Choosing operators to bound an observable: 6 electrons in 4 orbitals of ozone

Ozone (O₃, SMILES O=[O+][O-], with its heavy atoms numbered from the left). It lies in the yz plane. Bond lengths in Å: O1–O2, O2–O3 1.24. We keep 6 electrons in 4 atom-centred combinations of RHF/cc-pVDZ orbitals, and freeze the other 18. They are 1 = px(O1), 2 = px(O2), 3 = px(O3), 4 = p(O1).

Let a_p and b_p remove an up and a down electron from orbital p, and E_pq = a_p†a_q + b_p†b_q. Then H = Σ h_pq E_pq + ½ Σ (pq|rs) (E_pq E_rs − δ_qr E_ps) is defined by these rounded integrals, with h_pq = h_qp and (pq|rs) = (qp|rs) = (rs|pq). Any others are set to zero. That can drop small repulsion integrals, apart from their mean field, which we add to h. With that and the rounding, this H is only a model of the active space. Energies are in millihartree.
h11 = −3147, h22 = −2828, h33 = −2238, h44 = −3157, h12 = −122, h13 = −13, h23 = −118
(11|11) = 804, (11|22) = 386, (11|33) = 239, (11|44) = 721, (22|22) = 852, (22|33) = 386, (22|44) = 380, (33|33) = 804, (33|44) = 246, (44|44) = 797
(12|12) = 5, (14|14) = 40, (23|23) = 5
(11|12) = −3, (11|13) = 7, (11|23) = −5, (22|12) = −12, (22|23) = −12, (33|12) = −5, (33|13) = 7, (33|23) = −3, (44|12) = −3, (44|13) = 6, (44|23) = −5

E₀ is the lowest energy of this finite-basis H for 6 electrons with total spin 0. ⟨H⟩ is linear in the moments γ_pq = ⟨E_pq⟩ and Γ(pq|rs) = ⟨E_pq E_rs⟩ − δ_qr γ_ps, the spin-free one- and two-electron reduced density matrices (RDMs). As H is real, we can take the state to be real, with γ_pq = γ_qp and Γ(pq|rs) = Γ(rs|pq) = Γ(qp|sr). Minimizing ⟨H⟩ over all values of the moments that meet a chosen set of necessary conditions is a semidefinite program, and gives a lower bound (the variational 2-RDM method, or bootstrap).

Our operators are the excitations E_pq, the triplet excitations M_pq = √6 b_p†a_q, the singlet pairs S_pq = b_q a_p + b_p a_q, the triplet pairs T_pq = √6 a_q a_p, the hole pairs S† and T†, and c_p = √2 a_p and c†. The square roots only clear fractions. Averaging a state over all directions of its spin leaves γ and Γ unchanged, so we always do so, for trial states too. Then γ and Γ determine the averages of our operators' products. Normal ordering gives
⟨M_pq†M_rs⟩ = 3δ_pr γ_qs − Γ(qp|rs) − 2Γ(qs|rp)
⟨S_pq†S_rs⟩ = Γ(pr|qs) + Γ(ps|qr)
⟨c_p†c_q⟩ = γ_pq
For holes, replace γ_pq by 2δ_pq − γ_pq, and add 2δ_pq w_rs + 2δ_rs w_pq − δ_ps w_rq − δ_rq w_ps to each Γ(pq|rs), where w = δ − γ.

The N-representability conditions that we impose are:
- Sum rules, two for the number of electrons and one for the total spin: Σ γ_pp = 6, Σ_r Γ(pq|rr) = 5γ_pq and Σ_r Γ(pr|rq) = −γ_pq.
- Box bounds: 0 ≤ γ_pp ≤ 2, 0 ≤ Γ(pp|qq) ≤ 4, and any other γ is within ±1 and Γ within ±2.
- ⟨A†A⟩ ≥ 0 for each single operator A above.
- The square O†O has ⟨O†O⟩ ≥ 0 for every real combination O of the operators in a chosen basis, so that their moment matrix ⟨A†B⟩ is positive semidefinite. It has a block for each type of operator, and the constant 1 counts as type E. Complete blocks give the P (S, T), Q (S†, T†) and G (E, M) conditions. With only two holes, Q alone would already be exact.

This H is small enough to diagonalize, so we do that first. To make a trial state, we take the main kets of the exact lowest state, and optimize and round their amplitudes. This trial state, which we don't normalize, gives an upper bound. In its kets, pq creates the singlet pair a_p†b_q† + a_q†b_p†, and pp creates a_p†b_p†.
ψ = 20|13 22 44⟩ − 15|11 23 44⟩ − 15|12 33 44⟩ − 10|11 33 44⟩ − 6|11 22 44⟩ − 6|22 33 44⟩
Its energy is U ≈ −10746.473, and its correlation energy, counted from the determinant of its most occupied natural orbitals, is 82. The orbitals hold 1.29, 1.41, 1.29 and 2.00 electrons, each rounded separately. By the gap we mean U minus the lower bound, and by a gain or loss a rise or fall of the lower bound. We also solve with complete blocks beforehand, and use that bound and E₀ to judge our progress and decide when to stop.

We want to bound X = γ33 in the lowest state with this number and spin. It is the number of electrons in orbital 3, and is 1.294 in ψ. That lowest state has ⟨H⟩ ≤ U, so we add that to the conditions, and find the least and the greatest X that they allow. We start from 21 operators, add 4 by a greedy search for the energy's bound, and drop 10 that add little to it. That gives this basis:
Block M: M11, M12, M21, M22, M32
Block S: S11, S12, S22
Block S†: S11†, S12†, S22†, S23†, S44†
Block c†: c1†, c3†

We first find the interval that complete blocks allow, so that we can stop if ours gets nearly as narrow. At each step we look for single operators or groups of up to three that would rule out the solution at either end, and shortlist them by cheap estimates that use ψ. We try each candidate by solving for both ends again, and keep the one that narrows the interval most per operator. Those that we show or work through are picked afterwards: the winner, the best for each end and for the energy, and a sample that favours the better ones. We give each with the lowest eigenvalue that its block would have at each end's solution, and with what it would gain for the energy's own lower bound. The ends are rounded outwards, and their rises and falls follow from the rounded ends. Choices are made before rounding, and ties or very near ties are broken arbitrarily. Gains, losses and computed bounds follow from the rounded gaps, so a very small gain or loss shows as zero. Moments, matrix entries, weights and other diagnostics are each rounded from unrounded values, so they can disagree in the last digits, or show as zero when small. Numbers are computed in floating point unless they are called proved. Proved bounds are also rounded outwards, and the proof rounds U up. By the minimizer we mean the optimal moments, taken near their analytic centre if they aren't unique.

Step 1. Now 0.897 ≤ X ≤ 1.674, and the gap is 72.5. We try 17 candidates, and show 6.
The solution with the greatest X has Γ(23|33) = −1.74 (0.48 in ψ; coefficient −6 in ⟨H⟩, counting every term with this moment), γ22 = 1.30, γ23 = 0.48, γ33 = 1.67, Γ(22|33) = 1.96, Γ(23|32) = −0.95 and Γ(33|33) = 1.35. For O = S23† + S33†,
⟨O†O⟩ = [2 − γ22 − γ33 + Γ(22|33) + Γ(23|32)] + [4 − 4γ33 + 2Γ(33|33)] + 2[2Γ(23|33) − 2γ23] = 0.04 + 0.02 − 8.88 = −8.82, against 0.17 in ψ.
add | eigenvalue at the least X | at the greatest | rise of the least X | fall of the greatest | gain for the energy
E23, E32, E44 | −2.2 | −2.8 | 0.018 | 0.053 | 11.1
S13 | −0.91 | −0.85 | 0.000 | 0.000 | 1.2
S23 | −0.38 | −0.30 | 0.042 | 0.034 | 17.0
S33 | −3.0 | −2.2 | 0.015 | 0.019 | 7.9
S13† | −0.32 | −0.83 | 0.005 | 0.012 | 1.6
S33† | −5.5 | −6.0 | 0.030 | 0.079 | 17.7
We keep S33†, which puts a singlet pair into px(O3).

Step 2. Now 0.927 ≤ X ≤ 1.595, and the gap is 54.8. We try 16 candidates, and show 8.
The solution with the greatest X has Γ(11|13) = −0.94 (−0.37 in ψ; coefficient 14 in ⟨H⟩), Γ(11|33) = 2.31 (1.60 in ψ), γ11 = 1.37, Γ(11|11) = 0.78 and Γ(13|31) = −0.59. For O = M31 − 0.7 M11,
⟨O†O⟩ = [3γ11 − 2Γ(11|33) − Γ(13|31)] + 0.49[3γ11 − 3Γ(11|11)] + 4.2Γ(11|13) = 0.08 + 0.87 − 3.95 = −3.00, against 0.27 in ψ.
add | at the least | at the greatest | rise | fall | energy
E12, E33 | −1.3 | −0.41 | 0.008 | 0.009 | 4.4
E14, E34 | −1.2 | −1.5 | 0.006 | 0.015 | 2.5
M13, M44 | −4.0 | −4.2 | 0.039 | 0.027 | 20.6
M23 | −0.38 | −0.0028 | 0.026 | 0.001 | 17.8
M31 | −1.7 | −2.7 | 0.005 | 0.003 | 1.1
M44 | −2.4 | −1.4 | 0.019 | 0.014 | 17.3
S13 | −0.63 | −0.63 | 0.000 | 0.000 | 0.0
S23 | −0.41 | −0.33 | 0.048 | 0.040 | 17.0
We keep S23, which takes a singlet pair from px(O2) and px(O3).

Step 3. Now 0.975 ≤ X ≤ 1.555, and the gap is 37.8. We try 18 candidates, and show 8.
The solution with the least X has γ22 = 1.595 (1.41 in ψ), γ11 = 1.51 (1.29 in ψ), γ12 = 0.439, γ13 = −0.40, γ23 = 0.59 and γ33 = 0.98. For O = c2† + 0.6 c1† + 0.3 c3†,
⟨O†O⟩ = [2 − γ22] + 0.36[2 − γ11] + 0.09[2 − γ33] − 1.2γ12 − 0.6γ23 − 0.36γ13 = 0.405 + 0.176 + 0.092 − 0.527 − 0.354 + 0.144 = −0.064, against 0.046 in ψ.
add | at the least | at the greatest | rise | fall | energy
E12, E33, E44 | −1.8 | −0.84 | 0.012 | 0.014 | 4.7
E14, E34 | −1.2 | −1.4 | 0.004 | 0.014 | 2.6
M33 | −1.1 | −0.66 | 0.025 | 0.015 | 10.2
M44 | −2.3 | −1.4 | 0.025 | 0.015 | 10.2
S13 | −1.8 | −1.3 | 0.002 | 0.000 | 0.0
S33 | −0.46 | −0.16 | 0.131 | 0.062 | 24.1
S13† | −2.2 | −1.2 | 0.007 | 0.009 | 1.7
c2† | −0.045 | −0.025 | 0.006 | 0.003 | 0.0
We keep S33, which takes a singlet pair from px(O3).

Step 4. Now 1.106 ≤ X ≤ 1.493, and the gap is 13.67. We try 16 candidates, and show 6.
The solution with the greatest X has Γ(14|43) = 2 (0.50 in ψ; coefficient 0 in ⟨H⟩), Γ(13|44) = 0.42 (−0.99 in ψ; coefficient 12 in ⟨H⟩), γ11 = 1.21, γ44 = 2.00, Γ(11|33) = 1.73, Γ(13|31) = −0.38 and Γ(44|44) = 2.00. For O = M44 + 0.9 M31,
⟨O†O⟩ = [3γ44 − 3Γ(44|44)] + 0.81[3γ11 − 2Γ(11|33) − Γ(13|31)] − 1.8[Γ(13|44) + 2Γ(14|43)] = 0.00 + 0.45 − 7.96 = −7.51, against 0.68 in ψ.
add | at the least | at the greatest | rise | fall | energy
E12, E33 | −1.0 | −0.27 | 0.025 | 0.010 | 2.65
E21, E33 | −1.0 | −0.32 | 0.027 | 0.012 | 2.96
M31 | −2.6 | −2.9 | 0.016 | 0.012 | 2.29
M31, M44 | −5.2 | −5.4 | 0.051 | 0.059 | 7.01
S13 | −2.3 | −2.2 | 0.017 | 0.022 | 2.74
S13† | −1.3 | −1.7 | 0.016 | 0.023 | 2.74
We keep M31 and M44.

Step 5. Now 1.157 ≤ X ≤ 1.434, and the gap is 6.66. We try 10 candidates, and show 8.
The solution with the greatest X has Γ(11|13) = −0.08 (−0.37 in ψ; coefficient 14 in ⟨H⟩), γ11 = 1.24, γ13 = −0.56, γ33 = 1.43, Γ(11|11) = 0.54, Γ(11|33) = 1.70 and Γ(13|31) = −0.32. For O = S11† − 0.7 S13†,
⟨O†O⟩ = [4 − 4γ11 + 2Γ(11|11)] + 0.49[2 − γ11 − γ33 + Γ(11|33) + Γ(13|31)] − 1.4[2Γ(11|13) − 2γ13] = 0.12 + 0.35 − 1.34 = −0.87, against 0.14 in ψ.
add | at the least | at the greatest | rise | fall | energy
E41, E42 | −0.23 | −0.092 | 0.011 | 0.007 | 0.67
M13 | −1.4 | −1.0 | 0.005 | 0.015 | 0.41
M23 | −0.26 | −0.31 | 0.052 | 0.038 | 3.71
S44 | −0.000059 | −0.00029 | 0.000 | 0.000 | 0.01
S13† | −0.86 | −0.76 | 0.125 | 0.115 | 6.55
T12†, T13† | −0.78 | −0.54 | 0.002 | 0.001 | 0.14
T13†, T23† | −0.69 | −0.28 | 0.011 | 0.007 | 0.67
T24†, T34† | −0.78 | −0.54 | 0.002 | 0.001 | 0.14
We keep S13†, which puts a singlet pair into px(O1) and px(O3).

We have added 6 operators. We stop here, because little is left to gain in this way. A greedy search for the energy's bound, in which we allow larger groups, would have added M13, M23, M31, M33 and S33† instead. It takes one more step, which we undo because it gains less per operator than this search's threshold for a last step, about 0.57% of the gap. For X the threshold was 0.4% of the interval's width, so the comparison isn't on equal terms.
basis | least X | greatest X | energy's gap
chosen for X | 1.282 | 1.319 | 0.105
chosen for the energy | 1.282 | 1.319 | 0.105
complete | 1.282 | 1.319 | 0.105

For a proof, we bound H + fX from below with our basis, where 1/|f| is about the multiplier of the energy condition at each end. The certificates, rounded to rational numbers and verified in exact arithmetic, prove that in every state with this number and spin:
⟨H⟩ + 12X ≥ −10731.081, so ⟨H⟩ ≤ −10746.473 gives X ≥ 1.282.
⟨H⟩ − 12X ≥ −10762.293, so ⟨H⟩ ≤ −10746.473 gives X ≤ 1.319.
So we have proved 1.282 ≤ X ≤ 1.319 in the lowest state of this H with this number and spin. The exact state from our earlier diagonalization has X ≈ 1.300.